A one-dimensional cluster A₃B₂ with contact forces

The real line holds three bosons A of mass 1 and two bosons B of mass 2. H = Σpᵢ²/2mᵢ + Σgᵢⱼδ(xᵢ − xⱼ) over ten pairs (ħ = 1), where g(AA) = 1, g(AB) = −3 and g(BB) = 1. Is A₃B₂ stable, and where is the bottom E of its spectrum?

Decimal bounds, including those on the margin of stability, are rounded outwards (lower ones down, upper ones up). Percentages come from the printed bounds.

A pair of reduced mass μ has the cusp exp(−κ|x|), with κ = −μg: κ(AA) = −1 × 1/2 = −1/2, κ(AB) = 3 × 2/3 = 2 and κ(BB) = −1 × 1 = −1. So AB is bound at −½ × 2 × 3 = −3.

Hall–Post: the internal kinetic energy is the sum of the pairs' relative ones with weights (mᵢ + mⱼ)/7, and each weight divides that pair's energy. Dropping the AA and BB repulsion leaves E ≥ −6 × 3/(3/7) = −42.

Barta: E is at least the least Hψ/ψ of any positive ψ. The product ψ of the ten cusps cancels every δ, and decays in each gap at the rate a = Σκ of the pairs spanning it. With vᵢ = −∂ᵢ ln ψ/mᵢ, the six orderings up to reflection have
ordering | a | v | Hψ/ψ = −Σ½mv² | probability
AAABB | 3, 7, 12, 5 | −3, −4, −5, 7/2, 5/2 | −9/2 − 8 − 25/2 − 49/4 − 25/4 = −87/2 | 5/101
AABAB | 3, 7, 4, 5 | −3, −4, 3/2, −1, 5/2 | −9/2 − 8 − 9/4 − 1/2 − 25/4 = −43/2 | 15/101
AABBA | 3, 7, 4, 3 | −3, −4, 3/2, 1/2, 3 | −9/2 − 8 − 9/4 − 1/4 − 9/2 = −39/2 | 25/101
ABAAB | 3, 4, 4, 5 | −3, −1/2, 0, −1, 5/2 | −9/2 − 1/4 − 1/2 − 25/4 = −23/2 | 105/404
ABABA | 3, 4, 4, 3 | −3, −1/2, 0, 1/2, 3 | −9/2 − 1/4 − 1/4 − 9/2 = −19/2 | 175/808
BAAAB | 5, 4, 4, 5 | −5/2, 1, 0, −1, 5/2 | −25/4 − 1/2 − 1/2 − 25/4 = −27/2 | 63/808
The least value, in AAABB, proves E ≥ −87/2 = −43.5000. The probabilities go as 1/Πa, halved for ABABA and BAAAB with no separate mirror image, and averaging gives E ≤ −3287/202 ≤ −16.2722.

The v need not be a gradient. Squaring ∂ᵢ + mᵢvᵢ proves E ≥ −max Σ½mv² whenever the separation speeds of two neighbours, before and after their exchange, add up to at least −2g: −2 for AA, 6 for AB and −2 for BB. The optimum rounds to this, with v reversed and negated in mirror images.
ordering | v | Σ½mv²
AAABB | −1.51, −2.51, −3.51, 2.38, 1.38 | 18.01895
AABAB | −2.64, −3.64, 0.19, 0.3, 2.8 | 18.0307
AABBA | −2.63, −3.63, 1.15, 0.15, 3.65 | 18.05315
ABAAB | −3.55, −1.47, 0.7, −0.3, 3.04 | 17.99375
ABABA | −3.88, −1.22, 0, 1.22, 3.88 | 18.0312
BAAAB | −2.92, 1, 0, −1, 2.92 | 18.0528
In AABBA, for instance, AA has 2 × (−1) = −2, AB has 4.78 + 1.22 = 6 with ABABA, BB has 2 × (−1) = −2 and BA has 3.5 + 2.5 = 6 with AABAB. Hence E ≥ −18.05315.

For an upper bound, let the rate in a gap depend freely on the two groups that it separates: a = 3.2 for A–A₂B₂, 5.4 for B–A₃B, 6.7 for A₂–AB₂, 5.1 for AB–A₂B and 10.4 for B₂–A₃.
ordering | probability, rounded to sum to 1 | v | Σ½mv² | contacts Σga
AAABB | 0.0819 | −3.2, −3.5, −3.7, 2.5, 2.7 | 31.63 | 3.2 + 6.7 − 31.2 + 5.4 = −15.9
AABAB | 0.1670 | −3.2, −3.5, 0.8, −0.3, 2.7 | 19.22 | 3.2 − 20.1 − 15.3 − 16.2 = −48.4
AABBA | 0.2817 | −3.2, −3.5, 0.8, 0.95, 3.2 | 17.91 | 3.2 − 20.1 + 5.1 − 9.6 = −21.4
ABAAB | 0.2193 | −3.2, −0.95, 0, −0.3, 2.7 | 13.36 | −9.6 − 15.3 + 5.1 − 16.2 = −36
ABABA | 0.1851 | −3.2, −0.95, 0, 0.95, 3.2 | 12.05 | −9.6 − 15.3 − 15.3 − 9.6 = −49.8
BAAAB | 0.0650 | −2.7, 0.3, 0, −0.3, 2.7 | 14.67 | −16.2 + 5.1 + 5.1 − 16.2 = −22.2
The unrounded entries give E ≤ −17.0114, and sums of 3, 8 and 24 such functions, with identical particles told apart and then symmetrized, give −17.1447, −17.3362 and −17.3850 (5.4 s).

Against E ≤ −17.3850, relative gaps are 142% for Hall–Post, 150% for Barta and 3.7% for the unrounded v, whose bound is −18.0301 (10 ms). Dropping the AA repulsion lowers that to −22.372. Dropping the BB repulsion lowers that to −19.880. Uncertified, the optimum's multipliers (and the trial state) give probability 0.288 (0.270) to AABBA, 0.181 (0.208) to ABAAB and 0.187 (0.190) to AABAB, the trial state's three likeliest orderings, while ⟨δ⟩ is 1.21 (1.31) for AA, 2.29 (2.25) for AB and 1.54 (1.77) for BB.

The same bound on the fragments gives thresholds of at least −12.3119 for A + A₂B₂, at least −8.3373 for AB + A₂B, at least −7.1147 for B + A₃B, at least −6.1250 for A₂ + AB₂ and 0 for B₂ + A₃. So A₃B₂ is stable, by at least 5.0731, or about 29% of |E|.